Is there a gap in a qubit chain with the move 011 ↔ 110?

Each site of an infinite chain has the states |0⟩, |1⟩, and H = Σhᵢ, where hᵢ acts on 3 consecutive sites as P₁ + P₂, with orthogonal projectors on
P₁: 3|011⟩ − |110⟩
P₂: |010⟩
Bound Δ, the infimum of the positive spectrum over all finite defects and domain walls between zero-energy states.

All bounds are rounded outwards (lower ones down, upper ones up). The percentage width comes from the printed bounds, as does the percentage after “at least”, which is rounded down.

The moves conserve the count N(1). Up to period 3, the repeating patterns on which no term acts are 0 and 1.

Upper bounds. H maps a finite defect in such patterns only to other shapes and positions of it, and any positive level among these is at least Δ (z is the Bloch phase per step, tried at ±1). A search of hundreds of defects for low levels gave these examples:
- …000 1 000… cannot move. On it H = 1.
- …111 0 111… only hops, in steps of 2. On it 10H = 10 − 3z − 3z⁻¹. At z = 1 this is 2/5.

On 4 sites, h₁+h₂ splits the strings on which it acts into connected classes:
0010 (and 3 more with this spectrum): 1
0011 0110 1100: [[9,−3,0], [−3,10,−3], [0,−3,1]]/10, eigenvalues 0, 7/10, 13/10
0111 1101 (and 1 more with this spectrum): [[9,−3], [−3,1]]/10, eigenvalues 0, 1

On 5 sites, h₁+h₂+h₃ has these classes:
00010 (and 7 more with this spectrum): 1
00011 00110 01100 11000: [[9,−3,0,0], [−3,10,−3,0], [0,−3,10,−3], [0,0,−3,1]]/10, characteristic polynomial x(x − 1)(50x² − 100x + 41), eigenvalues 0, (10 − 3√2)/10, 1, (10 + 3√2)/10
00111 01101 11001 (and 2 more with this spectrum): [[9,−3,0], [−3,10,−3], [0,−3,1]]/10, eigenvalues 0, 7/10, 13/10
01010: 2
01011 01110 11010: [[19,−3,0], [−3,10,−3], [0,−3,11]]/10, eigenvalues 7/10, 13/10, 2
10111 11101: [[9,−3], [−3,1]]/10, eigenvalues 0, 1

A short certificate, checked exactly, is M = (1/2){h₁,h₂} + (1/2){h₂,h₃} + {h₁,h₃} + ΣᵢΣ_P aᵢ(P) Pᵢ ≥ 0, where h = ΣP:
projector | a₁, a₂, a₃ | 1 − Σa
P₁ | 3/10, 3/20, 3/10 | 1/4
P₂ | 0, 0, 3/4 | 1/4
The anticommutators have total weight 1 at each distance up to 2, as in H², and farther terms commute and have products ≥ 0. So the translates of M add up to at most H² − (1/4)H, and Δ ≥ 1/4. On each class of connected states on which a term acts, M is
00010 (and 1 more with this spectrum): 3/4
00011 00110 01100 11000: [[54,−45,9,0], [−45,51,−39,9], [9,−39,75,−21], [0,9,−21,6]]/200, eigenvalues 0 (×2), 3/10, 63/100
00100 (and 5 more with this spectrum): 0
00111 01101 11001 (and 1 more with this spectrum): [[27,−36,9], [−36,75,−21], [9,−21,6]]/200, characteristic polynomial x(40000x² − 21600x + 819), eigenvalues 0, 0.0410, 0.499
01010: 11/4
01011 01110 11010: [[207,−66,9], [−66,48,−42], [9,−42,98]]/100, characteristic polynomial 10000x³ − 35300x² + 28725x − 2277, eigenvalues 0.0887, 1.09, 2.35
01111 11011 11110: [[27,−36,9], [−36,48,−12], [9,−12,3]]/100, eigenvalues 0 (×2), 39/50
10111 11101: [[27,−9], [−9,3]]/200, eigenvalues 0, 3/20

Lower bounds. Let εₘ be the least nonzero level of m consecutive terms with open ends. Terms more than 2 apart commute, so their products are ≥ 0, and ‖h‖ ≤ 1. Squaring the block and adding its translates, as Knabe did, then gives Δ ≥ (mεₘ − 2²)/(m − 2), which no length below makes positive. More flexibly, a semidefinite program makes Σᵢⱼhᵢhⱼ/(m − |i − j|) − γΣhᵢ/m + Y⊗1 − 1⊗Y ≥ 0 on the block, where Y acts on the excited states of m − 1 terms, within each class of strings that they connect. Over all translates Y cancels and only distant products are missing, so H² ≥ γH and Δ ≥ γ.
m | largest matrix | εₘ ≥ | in the class of | unknowns in Y | γ | seconds
3 | 4 | 0.5757 | 00011 | 9 | 0.399999 | 0.08
4 | 6 | 0.5145 | 000011 | – | not run | 0.03
5 | 10 | 0.4803 | 0000011 | – | not run | 0.05
6 | 15 | 0.4594 | 00000011 | – | not run | 0.1
7 | 21 | 0.4456 | 000000011 | – | not run | 0.2
8 | 35 | 0.4361 | 0000000011 | – | not run | 0.2
9 | 56 | 0.4293 | 00000000011 | – | not run | 0.4

What mattered at m = 3. Each version of that inequality is limited by a worst block state (uncertified), whose products at distance 0, 1, … add up to about the best γ, in units of its energy. With Y = 0 it has 50, ≈0, 50% of its energy on successive terms (averaged over degenerate states), whereas Y forces equal shares.
version | % of its energy in the leading parts of h | products by distance | γ
Y = 0 | P₁: 73, P₂: 27 | 1.0000, ≈0, −0.9000 | 0.0999
full | P₁: 100 | 1.000, −0.240, −0.361 | 0.399999

So 0.399999 ≤ Δ ≤ 2/5, a width of under 0.001% of the upper bound. The level ε₉ exceeds Δ by at least 7.3%.